Positive operators on three qubits: is AB + BA ≥ 0?

X, Y, Z are Pauli matrices, and a string is a product of them. Show that A and B are nonnegative, and decide whether AB + BA ≥ 0, as it would be for numbers.
  (a) A = 6 − 4Z₁X₂ + Y₁Y₂ + X₃; B = 8 − Z₁ − 4Z₂ + 3X₃
  (b) A = 10 + 2Z₁X₂ + 4Y₁Y₂ + 4X₃; B = 4 + Z₁ − 2Z₂ − X₃
  (c) A = 9 + 4Z₁X₂ − 4Y₁Y₂ + X₃; B = 7 − Z₁ − 2Z₂ − 4X₃
  (d) A = 8 − 3Z₁X₂ − 3Y₁Y₂ + 2X₃; B = 7 − 4Z₁ − 2Z₂ + X₃

Bounds are rounded outwards (lower ones down, upper ones up).

(a) A sum Σ aP of mutually anticommuting strings squares to Σ a², so it is at least −√(Σ a²). Splitting the terms into such groups,
  −4Z₁X₂ + Y₁Y₂ + X₃ ≥ −6 (term by term)
and A ≥ 0. Likewise
  −Z₁ − 4Z₂ + 3X₃ ≥ −8 (term by term)
and B ≥ 0. If A and B commuted, that would settle it. But AB − BA = −32iZ₁Y₂ − 2iX₁Y₂ − 8iY₁X₂.

Anticommuting pairs drop out of the symmetric product: AB + BA = 102 + 8X₂ − 24Z₁X₂X₃ − 64Z₁X₂ + 6Y₁Y₂X₃ + 16Y₁Y₂ − 2Z₁X₃ − 8Z₂X₃ + 52X₃ − 12Z₁ − 48Z₂. The question is whether M = AB + BA = 102 + 2H is nonnegative, where H = 4X₂ − 12Z₁X₂X₃ − 32Z₁X₂ + 3Y₁Y₂X₃ + 8Y₁Y₂ − Z₁X₃ − 4Z₂X₃ + 26X₃ − 6Z₁ − 24Z₂.

Take these blocks side by side (unnormalized, with Z = 1 on ↑):
  5|↑↑⟩ + 2|↑↓⟩ − 3|↓↑⟩ + 2|↓↓⟩ on sites 1 and 2, with ⟨Z₁⟩ = 8/21, ⟨X₂⟩ = 4/21, ⟨Z₂⟩ = 13/21, ⟨Y₁Y₂⟩ = −16/21, ⟨Z₁X₂⟩ = 16/21
  |↑⟩ − |↓⟩ on site 3, with ⟨X₃⟩ = −1
A term's mean is the product of its parts' means in the blocks. This gives ⟨H⟩ = 4·(4/21) − 12·(16/21)·(−1) − 32·(16/21) + 3·(−16/21)·(−1) + 8·(−16/21) − (8/21)·(−1) − 4·(13/21)·(−1) + 26·(−1) − 6·(8/21) − 24·(13/21) = −410/7 ≤ −58.5714. Then ⟨M⟩ = 102 + 2·(−410/7) = −106/7 ≤ −15.1428, so the inequality is false. M's least eigenvalue (uncertified) is about −15.482.

(b) Grouping the terms,
  2Z₁X₂ + 4Y₁Y₂ + 4X₃ ≥ −10 (term by term)
and A ≥ 0. Likewise
  Z₁ − 2Z₂ − X₃ ≥ −4 (term by term)
and B ≥ 0. But AB − BA = 8iZ₁Y₂ + 8iX₁Y₂ − 16iY₁X₂.

Now AB + BA = 72 + 4X₂ − 4Z₁X₂X₃ + 16Z₁X₂ − 8Y₁Y₂X₃ + 32Y₁Y₂ + 8Z₁X₃ − 16Z₂X₃ + 12X₃ + 20Z₁ − 40Z₂. The question is whether M = AB + BA = 72 + 4H is nonnegative, where H = X₂ − Z₁X₂X₃ + 4Z₁X₂ − 2Y₁Y₂X₃ + 8Y₁Y₂ + 2Z₁X₃ − 4Z₂X₃ + 3X₃ + 5Z₁ − 10Z₂.

Take these blocks side by side:
  |↑↑⟩ − |↑↓⟩ + 2|↓↑⟩ + |↓↓⟩ on sites 1 and 2, with ⟨Z₁⟩ = −3/7, ⟨X₂⟩ = 2/7, ⟨Z₂⟩ = 3/7, ⟨Y₁Y₂⟩ = ⟨Z₁X₂⟩ = −6/7
  |↑⟩ − |↓⟩ on site 3, with ⟨X₃⟩ = −1
This gives ⟨H⟩ = 2/7 − (−6/7)·(−1) + 4·(−6/7) − 2·(−6/7)·(−1) + 8·(−6/7) + 2·(−3/7)·(−1) − 4·(3/7)·(−1) + 3·(−1) + 5·(−3/7) − 10·(3/7) = −136/7 ≤ −19.4285. Then ⟨M⟩ = 72 + 4·(−136/7) = −40/7 ≤ −5.7142, so the inequality is false. M's least eigenvalue is about −6.059.

(c) Grouping the terms,
  4Z₁X₂ − 4Y₁Y₂ + X₃ ≥ −9 (term by term)
and A ≥ 0. Likewise
  −Z₁ − 2Z₂ − 4X₃ ≥ −7 (term by term)
and B ≥ 0. But AB − BA = 16iZ₁Y₂ + 8iX₁Y₂ + 16iY₁X₂.

Now AB + BA = 118 − 8X₂ − 32Z₁X₂X₃ + 56Z₁X₂ + 32Y₁Y₂X₃ − 56Y₁Y₂ − 2Z₁X₃ − 4Z₂X₃ − 58X₃ − 18Z₁ − 36Z₂. The question is whether M = AB + BA = 118 + 2H is nonnegative, where H = −4X₂ − 16Z₁X₂X₃ + 28Z₁X₂ + 16Y₁Y₂X₃ − 28Y₁Y₂ − Z₁X₃ − 2Z₂X₃ − 29X₃ − 9Z₁ − 18Z₂.

Take the state:
  4|↑↑↑⟩ + 4|↑↑↓⟩ − |↑↓↑⟩ − |↑↓↓⟩ − |↓↑↑⟩ − |↓↑↓⟩ − |↓↓↑⟩ − |↓↓↓⟩ on sites 1, 2 and 3, with ⟨Z₁⟩ = ⟨Z₂⟩ = ⟨Z₁X₃⟩ = ⟨Z₂X₃⟩ = 15/19, ⟨X₂⟩ = −6/19, ⟨X₃⟩ = 1, ⟨Y₁Y₂⟩ = ⟨Y₁Y₂X₃⟩ = 10/19, ⟨Z₁X₂⟩ = ⟨Z₁X₂X₃⟩ = −10/19
This gives ⟨H⟩ = −4·(−6/19) − 16·(−10/19) + 28·(−10/19) + 16·(10/19) − 28·(10/19) − 15/19 − 2·(15/19) − 29 − 9·(15/19) − 18·(15/19) = −1217/19 ≤ −64.0526. Then ⟨M⟩ = 118 + 2·(−1217/19) = −192/19 ≤ −10.1052, so the inequality is false. M's least eigenvalue is about −10.143.

(d) Grouping the terms,
  −3Z₁X₂ − 3Y₁Y₂ + 2X₃ ≥ −8 (term by term)
and A ≥ 0. Likewise
  −4Z₁ − 2Z₂ + X₃ ≥ −7 (term by term)
and B ≥ 0. But AB − BA = −12iZ₁Y₂ + 24iX₁Y₂ + 12iY₁X₂.

Now AB + BA = 116 + 24X₂ − 6Z₁X₂X₃ − 42Z₁X₂ − 6Y₁Y₂X₃ − 42Y₁Y₂ − 16Z₁X₃ − 8Z₂X₃ + 44X₃ − 64Z₁ − 32Z₂. The question is whether M = AB + BA = 116 + 2H is nonnegative, where H = 12X₂ − 3Z₁X₂X₃ − 21Z₁X₂ − 3Y₁Y₂X₃ − 21Y₁Y₂ − 8Z₁X₃ − 4Z₂X₃ + 22X₃ − 32Z₁ − 16Z₂.

Take these blocks side by side:
  3|↑↑⟩ + |↑↓⟩ + |↓↑⟩ − |↓↓⟩ on sites 1 and 2, with ⟨Z₁⟩ = ⟨Z₂⟩ = ⟨Y₁Y₂⟩ = ⟨Z₁X₂⟩ = 2/3, ⟨X₂⟩ = 1/3
  |↑⟩ − |↓⟩ on site 3, with ⟨X₃⟩ = −1
This gives ⟨H⟩ = 12·(1/3) − 3·(2/3)·(−1) − 21·(2/3) − 3·(2/3)·(−1) − 21·(2/3) − 8·(2/3)·(−1) − 4·(2/3)·(−1) + 22·(−1) − 32·(2/3) − 16·(2/3) = −66. Then ⟨M⟩ = 116 + 2·(−66) = −16, so the inequality is false. M's least eigenvalue is about −16.206.